Casimir inequalities for the spin-½ Heisenberg J₁–J₂–J₃ chain

Each site n ∈ ℤ has a spin Sₙ of length ½ (ħ = 1), and

H = Σₙ [2 Sₙ·Sₙ₊₁ + Sₙ·Sₙ₊₂ + Sₙ·Sₙ₊₃].

Bound the ground-state energy per site, e, in exact rationals by adding angular momenta.

Bounds and percentage ranges are rounded outwards (lower ends down, upper ends up), but a fraction's decimal after ≈ is rounded to the nearest. The gap and percentages come from the printed bounds.

Averaged over n, let x = ⟨Sₙ·Sₙ₊₁⟩, y = ⟨Sₙ·Sₙ₊₂⟩ and z = ⟨Sₙ·Sₙ₊₃⟩, so that e = 2x + y + z. A block here is two groups of spins, with one coupling inside each and one between them. The pairs in a group of total length A add up to [A(A + 1) − Σs(s + 1)]/2, and groups of lengths A ≥ B have a scalar product in [−B(A + 1), AB]. A block's lowest level is a linear inequality on the means, and a linear program combines these.

Single bonds give x ≥ −3/4, y ≥ −3/4 and z ≥ −3/4, so e ≥ −3/2 − 3/4 − 3/4 = −3.

Blocks of three spins:
- S₂·(S₁ + S₃) ≥ −½×(1 + 1), so x ≥ −1/2 (the last optimum had −3/4).
- (S₁ + S₂ + S₄)² ≥ 3/4 (spin ½ or more) puts its three pairs' sum at or above (3/4 − 3×3/4)/2, so x + y + z ≥ −3/4 (was −9/4).
Then e = x + (x + y + z) ≥ −1/2 − 3/4 = −5/4 = −1.25. An optimal point is x = −1/2, y = 1/4, z = −1/2.

Blocks of up to four spins:
- (S₁ + S₂ + S₃)² ≥ 3/4 (spin ½ or more) puts its three pairs' sum at or above (3/4 − 3×3/4)/2, so 2x + y ≥ −3/4.
- S₂·(S₁ + S₃ + S₅) ≥ −½×(3/2 + 1), so 2x + z ≥ −5/4 (was −3/2).
Then e = (1/3)(2x + y) + (2/3)(x + y + z) + (1/3)(2x + z) ≥ −1/4 − 1/2 − 5/12 = −7/6 ≈ −1.1667. An optimal point is x = −5/12, y = 1/12, z = −5/12.

Blocks of five spins:
- With S₂ + S₃ + S₄ of length ½ or 3/2, (S₁ + S₅)·(S₂ + S₃ + S₄) + S₂·S₃ + S₂·S₄ + S₃·S₄ is at least −1 − 3/4 = −7/4 or −5/2 + 3/4 = −7/4, so 4x + 3y + 2z ≥ −7/4 (was −9/4).
Then e = (1/3)(4x + 3y + 2z) + (1/3)(2x + z) ≥ −7/12 − 5/12 = −1. An optimal point is x = −1/2, y = 1/4, z = −1/4. Such blocks of six gain nothing in x, y and z alone.

All two-group blocks of up to six among seven consecutive spins, with 6 unknowns, stay at −1.

From above, take products of blocks in which two groups at full length are coupled to their least total spin. The projection theorem gives the moments, and a bond between blocks has their product. Periods of 1, 2, 3, 4 and 6 sites were searched.
- Single spins, repeated every two sites: point S₁ up and S₂ down. Then x = −1/4, y = 1/4 and z = −1/4, so e ≤ −1/2 = −0.5.
- Pairs, repeated every two sites: couple S₁ with S₂ to a singlet, so that ⟨S₁·S₂⟩ = −3/4. Then x = (−3/4 + 0)/2 = −3/8, y = 0 and z = 0, so e ≤ −3/4 = −0.75.
- Up to four spins: nothing lower was found.

Numerically, weighted clusters of 13 spins certify e ≥ −0.887 (11 s), and a matrix-product state of bond dimension 32 certifies e ≤ −0.870 (0.8 s). The gap between the rational bounds −1 and −3/4 is 0.250, about 29% of |e| ≈ 0.870. By the numerical bounds, the rational lower bound's own error is 45 to 52% of that gap.

The matrix-product state has x = −0.432, y = 0.210 and z = −0.217 (uncertified). Its excess over −1 is the sum of each inequality's slack times its multiplier:

inequality | slack | multiplier | product
4x + 3y + 2z ≥ −7/4 | 0.218 | 1/3 | 0.073
2x + z ≥ −5/4 | 0.169 | 1/3 | 0.056

These products, from the rounded means, add up to 0.129.

With coupling J on the y and z bonds, e = 2x + Jy + Jz. Other blocks then matter too:
- S₄·(S₁ + S₃ + S₅ + S₇) ≥ −½×(2 + 1), so x + z ≥ −3/4.
- S₄·(S₁ + S₇) ≥ −½×(1 + 1), so z ≥ −1/2.
- S₄·(S₁ + S₂ + S₆ + S₇) ≥ −½×(2 + 1), so y + z ≥ −3/4.

J | optimal x, y, z | e ≥
0 to 6/5 | −1/2, 1/4, −1/4 | −1
6/5 to 3/2 | −1/4, 1/12, −1/2 | −1/2 − (5/12)J
3/2 to 8 | 0, −1/4, −1/2 | −(3/4)J